A Delsarte–Yudin test of a regular simplex with 15 vertices with all antipodes as a ground state of 1/(r² + 1) on S¹³

N = 30 classical particles lie on the unit sphere in ℝ¹⁴, and r is the chord between two. The energy E sums 1/(r² + 1) over all 435 pairs, and E₀ is its minimum. The candidate is the vectors in ℝ¹⁵ with 1 entry 14 and 14 entries −1, normalized, in the hyperplane of zero sum, together with their negatives.

Bounds are rounded outwards (lower ones down, upper ones up). Unlike other decimals, differences from a bound (also as percentages) use its printed value.

Each has squared length 210. Moving j of the positive entries, in C(1, j) C(14, j) ways, lowers the dot product by 225j, so the inner product of the unit vectors is 1 − (15/14)j. The negatives repeat each count with the opposite sign.

With t = x·y = 1 − r²/2, a pair has f(t) = 1/(3 − 2t). The zonal polynomials of S¹³ are P₁ = t, P₂ = (14t² − 1)/13, P₃ = (16t³ − 3t)/13, P₄ = (96t⁴ − 32t² + 1)/65, … Decimals are calculated from unrounded values, and then rounded.
t | partners n | f | P₂ | P₃ | P₄
−1 | 1 | 1/5 | 1 | −1 | 1
−1/14 | 14 | 7/22 | −1/14 | 11/686 | 31/2401
1/14 | 14 | 7/20 | −1/14 | −11/686 | 31/2401
So E/N = ½ Σ n f = 1051/220. The candidate's structure factors S_k = 1 + Σ n P_k are S₁ = 0, S₂ = 0, S₃ = 0, S₄ = 810/343, so it's a 3-design. Any configuration's S_k are sums of squares, and for h = Σ c_k P_k,
2E/N = 30c₀ − h(1) + Σ n (f − h) + Σ_(k≥1) c_k S_k.
A bound needs h ≤ f and c₁, c₂, … ≥ 0.

Interpolating f at its own −1, −1/14, −1/14, 1/14, 1/14 gives Newton coefficients 1/5, 7/55, 49/605, 343/6050, 2401/60500, and h = 133377/387200 + (8477/35200) P₁ + (43589/290400) P₂ + (31213/387200) P₃ + (31213/1161600) P₄. It proves E₀/N ≥ 4.74554, and misses the candidate by (c₄S₄)/2 ≈ 0.0317.

In an ideal 3-design, the 29 partners would have Σt = −1, Σt² = 8/7, Σt³ = −1. Gauss quadrature puts them at the roots of 105t² + 91t − 1, that is at −0.8775, 0.0109, with weights 1.48, 27.52. Let h touch f nearby. The divided differences of f at −6/7, −6/7, 0, 0 are
order 0: 7/33, 7/33, 1/3, 1/3
order 1: 98/1089, 14/99, 2/9
order 2: 196/3267, 28/297
order 3: 392/9801
Newton's products expand as
t + 6/7 = 6/7 + P₁
(t + 6/7)² = 79/98 + (12/7) P₁ + (13/14) P₂
(t + 6/7)²t = 6/49 + (723/784) P₁ + (78/49) P₂ + (13/16) P₃
So h = 373/1089 + (1501/6534) P₁ + (130/1089) P₂ + (637/19602) P₃. The slack f − h = (392/9801)(t + 6/7)²t²/(3/2 − t) is nonnegative on [−1, 1). Hence E₀/N ≥ (30c₀ − h(1))/2 = (30 × 373/1089 − 7097/9801)/2, and
4.77568 ≤ E₀/N ≤ 4.77728.

These bounds differ by 0.00160, which is 0.71% of the 0.224 saved over random positions. Of the slack, 10.3% comes from t = −1, 35.4% from t = −1/14 and 54.3% from t = 1/14. The best of 100 numerical descents has the candidate's energy, to 0.01% of the gap, so its optimality is left open here.

Lower degrees give 4.724 (degree 1, contacts at −0.034) and 4.7730 (degree 2, contacts at −1, 0.005).